Frustrating spins 1/2 on a 13-site fragment of the kagome lattice

All 13 sites have spin s = 1/2. H = Σ J Sᵢ·Sⱼ over 17 bonds:
J = 1 on 1–2, 2–3, 2–4, 4–6, 4–7, 5–6, 5–9, 7–8, 8–10, 9–11, 9–12, 10–13
J = x on 3–4, 6–7, 6–9, 7–10, 11–12
As x rises from 0, bound the first point x* at which the ground state's total spin changes.

Bounds are rounded outwards (lower ones down, upper ones up), and the intercepts and slopes of the states' lines are rounded up. Percentages come from the printed bounds.

Write H = A + xB. For x ≤ 0, Lieb–Mattis applies to the sublattices {1,3,4,5,8,11,12,13} and {2,6,7,9,10}, of spins 8×1/2 = 4 and 5×1/2 = 5/2, so S = 3/2. Let E be the lowest energy with S = 3/2, and F that of the other 6 sectors. Certified diagonalization (0.2 s) gives, at x = 0:
S | multiplets | energy ≥ | slope ⟨B⟩ ≤
1/2 | 429 | −5.055 | 0.807
3/2 | 572 | −5.143 | 0.897
5/2 | 429 | −4.332 | 0.859
7/2 | 208 | −3.132 | 0.869
9/2 | 65 | −1.431 | 0.885
The 2 sectors left out have energy ≥ 0.635.

Split B into solvable pieces, with S(…) summing spins:
  S₇·S(6,10) ≥ −(1/2)×(1 + 1) = −1
  S₃·S₄ ≥ −(1/2)×(1/2 + 1) = −0.75
  S₆·S₉ ≥ −(1/2)×(1/2 + 1) = −0.75
  S₁₁·S₁₂ ≥ −(1/2)×(1/2 + 1) = −0.75
So B ≥ −1 − 0.75 − 0.75 − 0.75 = −3.25. By Weyl, F ≥ −5.055 − 3.25x while E's state at x = 0 gives E ≤ −5.142 + 0.897x, so x* ≥ 0.087/4.147 ≥ 0.0209.

E and F are concave, so they lie above their chords and below their states' lines ⟨A⟩ + x⟨B⟩. The spin holds while one of E's lines is under F's chords, and has changed once one of F's lines is under E's chords. A coarse scan first finds the spin changed at x = 1, so start there.
x = 1: E ≥ −4.504 with line −3.709 − 0.794x, and F ≥ −4.955 (S = 1/2) with line −3.297 − 1.656x.
  −5.142 + 0.897x minus F's chord is −0.087 at 0 and 0.71 at 1, so x* ≥ 1×0.087/0.797 ≥ 0.10.
  −3.297 − 1.656x minus E's chord is 1.846 at 0 and −0.449 at 1, so x* ≤ 1×1.846/2.295 ≤ 0.81.
x = 0.5: E ≥ −4.74 with line −5.083 + 0.688x, and F ≥ −4.736 (S = 1/2) with line −4.895 + 0.319x.
  [0, 0.5] is safe: at worst, at 0.5, −4.739 < −4.736.
  −5.083 + 0.688x minus F's chord is −0.003 at 0.5 and 0.56 at 1, so x* ≥ 0.5 + 0.5×0.003/0.563 ≥ 0.502.
  −4.895 + 0.319x minus E's chord is 0.0045 at 0.5 and −0.072 at 1, so x* ≤ 0.5 + 0.5×0.0045/0.0765 ≤ 0.530.
x = 0.55: E ≥ −4.7062 with line −5.0674 + 0.657x, and F ≥ −4.7223 (S = 1/2) with line −4.8402 + 0.2145x.
  −5.0674 + 0.657x minus F's chord is −0.0029 at 0.5 and 0.01625 at 0.55, so x* ≥ 0.5 + 0.05×0.0029/0.01915 ≥ 0.5075.
  −4.895 + 0.319x minus E's chord is 0.0045 at 0.5 and −0.01335 at 0.55, so x* ≤ 0.5 + 0.05×0.0045/0.01785 ≤ 0.5127.
x = 0.51: E ≥ −4.733 with line −5.0806 + 0.6818x, and F ≥ −4.7326 (S = 1/2) with line −4.8845 + 0.2981x.
  [0.5, 0.51] is safe: at worst, at 0.51, −4.7328 < −4.7326.
  −5.0806 + 0.6818x minus F's chord is −0.000282 at 0.51 and 0.01669 at 0.55, so x* ≥ 0.51 + 0.04×0.000282/0.016972 ≥ 0.5106.
  −4.8845 + 0.2981x minus E's chord is 0.000531 at 0.51 and −0.014345 at 0.55, so x* ≤ 0.51 + 0.04×0.000531/0.014876 ≤ 0.5115.

So 0.5106 ≤ x* ≤ 0.5115. The width is 0.18% of the lower end, and Weyl's bound reached 4.1% of that end. To first order in x, S = 1/2 would cross at (−5.055 + 5.143)/(0.897 − 0.807) ≈ 0.978. Classical spins start to cant near 0.500. Further diagonalization finds a ground state with S = 1/2 at x = 0.513, 1, 1.5, 2, 3, 5 and 10.